Charge transfer with five strictly correlated electrons on 9 sites of a simple cubic lattice

A finite lattice model has five electrons, at most one per site. The sites are A (2,0,0), B (1,1,0), C (2,1,0), D (0,0,1), E (1,0,1), F (2,0,1), G (3,0,1), H (1,1,1), J (2,1,1). The Coulomb pair energy 120/r is rounded to w = 120, 85, 69, 60, 54, 49, 40 at squared distances r² = 1, 2, 3, 4, 5, 6, 9. For 0 ≤ x ≤ 0.7 the mean occupations are ρ = A 0.7 − x, B 0.4, C 0.5, D 0.4, E 0.3 + x, F 0.8, G 1 − x, H 0.3 + x, J 0.6. A plan is a mixture of configurations (lists of occupied sites) with these means, and V(x) is the least mean repulsion of any plan.

The pair energies are
   B   C  D   E   F   G   H   J
A 85 120 54  85 120  85  69  85
B    120 69  85  69  49 120  85
C        49  69  85  69  85 120
D           120  60  40  85  54
E               120  60 120  85
F                   120  85 120
G                        54  85
H                           120

Lower bounds. For a potential u on the sites, let c be the least of repulsion minus summed u over the 126 configurations. Averaging over a plan gives V(x) ≥ c + Σ u_i ρ_i(x), a line of slope u_E + u_H − u_A − u_G. Each u below is optimal at the stated x, and a configuration that attains c is in brackets.
1. At x = 0, u = (160, 80, 139, 0, 131, 245, 102, 97, 167) has c = 801 − 652 = 149 (ABDFJ) and Σuρ = 680.1 − 34x, so V ≥ 829.1 − 34x.
2. At x = 0.7, u = (36, 51, 51, 11, 157, 146, 0, 153, 142) has c = 848 − 488 = 360 (AEGHJ) and Σuρ = 370.5 + 274x, so V ≥ 730.5 + 274x.
3. Lines 1 and 2 cross at x ≈ 0.32, where u = (69, 84, 80, 0, 135, 158, 11, 135, 142) has c = 801 − 453 = 348 (ABDFJ) and Σuρ = 425.5 + 190x, so V ≥ 773.5 + 190x.
4. Lines 1 and 3 cross at x ≈ 0.25, where u = (149, 94, 149, 0, 135, 238, 91, 145, 211) has c = 801 − 692 = 109 (ABDFJ) and Σuρ = 708.4 + 40x, so V ≥ 817.4 + 40x.
5. Lines 2 and 3 cross at x ≈ 0.51, where u = (76, 91, 87, 11, 153, 146, 0, 153, 138) has c = 939 − 611 = 328 (ABEHJ) and Σuρ = 428.9 + 230x, so V ≥ 756.9 + 230x.
6. Lines 1 and 4 cross at x ≈ 0.16, where u = (160, 80, 135, 0, 135, 249, 102, 120, 186) has c = 801 − 675 = 126 (ABDFJ) and Σuρ = 700.8 − 7x, so V ≥ 826.8 − 7x.
7. Lines 3 and 4 cross at x ≈ 0.29, where u = (138, 94, 149, 0, 135, 227, 80, 145, 211) has c = 801 − 670 = 131 (ABDFJ) and Σuρ = 680.9 + 62x, so V ≥ 811.9 + 62x.
8. Lines 3 and 5 cross at x ≈ 0.42, where u = (76, 91, 87, 11, 150, 143, 0, 150, 135) has c = 789 − 452 = 337 (ABEGJ) and Σuρ = 422.9 + 224x, so V ≥ 759.9 + 224x.
9. Lines 1 and 6 cross at x ≈ 0.09, where u = (160, 80, 135, 0, 135, 249, 102, 101, 167) has c = 801 − 656 = 145 (ABDFJ) and Σuρ = 683.7 − 26x, so V ≥ 828.7 − 26x.

Upper bounds. At both ends, and wherever the highest line changes, a plan attains it:
x = 0: 0.2 ABEGJ + 0.2 ACFGH + 0.2 ADFGJ + 0.1 ABFGJ + 0.1 BCEFG + 0.1 CDFGH + 0.1 CDFGJ costs 0.2·789 + 0.2·892 + 0.2·823 + 0.1·903 + 0.1·846 + 0.1·732 + 0.1·802 = 829.1.
Lines 1 and 9, x = 0.4/8 = 0.05: 0.2 ABEGJ + 0.2 CDFGH + 0.15 ACFGH + 0.15 ADFGJ + 0.1 ABFGJ + 0.1 CEFGJ + 0.05 ABDFJ + 0.05 BCEFG costs 0.2·789 + 0.2·732 + 0.15·892 + 0.15·823 + 0.1·903 + 0.1·933 + 0.05·801 + 0.05·846 = 827.4.
Lines 9 and 6, x = 1.9/19 = 0.1: 0.2 ABEGJ + 0.2 CDFGH + 0.1 ABDFJ + 0.1 ABFGJ + 0.1 ACFGH + 0.1 ADFGJ + 0.1 CEFGH + 0.1 CEFGJ costs 0.2·789 + 0.2·732 + 0.1·801 + 0.1·903 + 0.1·892 + 0.1·823 + 0.1·867 + 0.1·933 = 826.1.
Lines 6 and 4, x = 9.4/47 = 0.2: 0.2 ABDFJ + 0.2 ABEGJ + 0.2 CDFGH + 0.2 CEFGH + 0.1 AFGHJ + 0.1 CEFGJ costs 0.2·801 + 0.2·789 + 0.2·732 + 0.2·867 + 0.1·943 + 0.1·933 = 825.4.
Lines 4 and 7, x = 5.5/22 = 0.25: 0.25 CEFGH + 0.2 ABEGJ + 0.15 ABDFJ + 0.15 CDFGH + 0.1 ADFHJ + 0.05 BEFGJ + 0.05 CEFGJ + 0.05 CFGHJ costs 0.25·867 + 0.2·789 + 0.15·801 + 0.15·732 + 0.1·852 + 0.05·878 + 0.05·933 + 0.05·943 = 827.4.
Lines 7 and 3, x = 38.4/128 = 0.3: 0.3 CEFGH + 0.2 ABEGJ + 0.1 ABDFJ + 0.1 ADFHJ + 0.1 BEFGJ + 0.1 CDFGH + 0.1 CDFHJ costs 0.3·867 + 0.2·789 + 0.1·801 + 0.1·852 + 0.1·878 + 0.1·732 + 0.1·863 = 830.5.
Lines 3 and 8, x = 13.6/34 = 0.4: 0.4 CEFGH + 0.2 ABEGJ + 0.1 ADFHJ + 0.1 BDEFJ + 0.1 BDFHJ + 0.1 CDFHJ costs 0.4·867 + 0.2·789 + 0.1·852 + 0.1·867 + 0.1·867 + 0.1·863 = 849.5.
Lines 8 and 5, x = 3/6 = 0.5: 0.4 CEFGH + 0.2 BDEFJ + 0.1 ABEHJ + 0.1 AEGHJ + 0.1 BDFHJ + 0.1 CDFHJ costs 0.4·867 + 0.2·867 + 0.1·939 + 0.1·848 + 0.1·867 + 0.1·863 = 871.9.
Lines 5 and 2, x = 26.4/44 = 0.6: 0.2 BEFHJ + 0.2 CDEFH + 0.2 CEFGH + 0.1 AEGHJ + 0.1 BDEFJ + 0.1 BEGHJ + 0.1 CDFHJ costs 0.2·1009 + 0.2·878 + 0.2·867 + 0.1·848 + 0.1·867 + 0.1·863 + 0.1·863 = 894.9.
x = 0.7: 0.3 CDEFH + 0.2 BEFHJ + 0.2 BEGHJ + 0.1 CEFGH + 0.1 CEFHJ + 0.1 DEFHJ costs 0.3·878 + 0.2·1009 + 0.2·863 + 0.1·867 + 0.1·1009 + 0.1·969 = 922.3.
Mixing neighbouring plans attains it in between, so V is exact throughout. Its greatest sag below its end-to-end chord is 38.54, and relative to that the largest gap was 42% with 2 lines, 17% with 3, 10% with 4, 5.1% with 5, 2.4% with 6, 1.3% with 7 and 0.73% with 8.

At a kink two potentials are optimal, so their difference stops a combination of counts n from fluctuating:
x | slope | in every optimal plan
0.05 | −34 → −26 | n(EFH) − n(C) = 1
0.1 | −26 → −7 | n(HJ) = 1
0.2 | −7 → 40 | 36n(HJ) + 25n(BC) + 11n(DE) = 72, and also n(BCHJ) = 2
0.25 | 40 → 62 | n(AFG) = 2
0.3 | 62 → 190 | 69n(DE) + 59n(BH) = 128
0.4 | 190 → 224 | 4n(EH) + 2n(D) − 7n(J) − 9n(G) − 11n(F) = −12, and also n(DG) = 1
0.5 | 224 → 230 | n(EFHJ) = 3
0.6 | 230 → 274 | n(EJ) − 9n(C) − 10n(AB) = −8, and also n(ABC) = 1
For any bias b between 62 and 190, V(x) − bx is least at x = 0.3.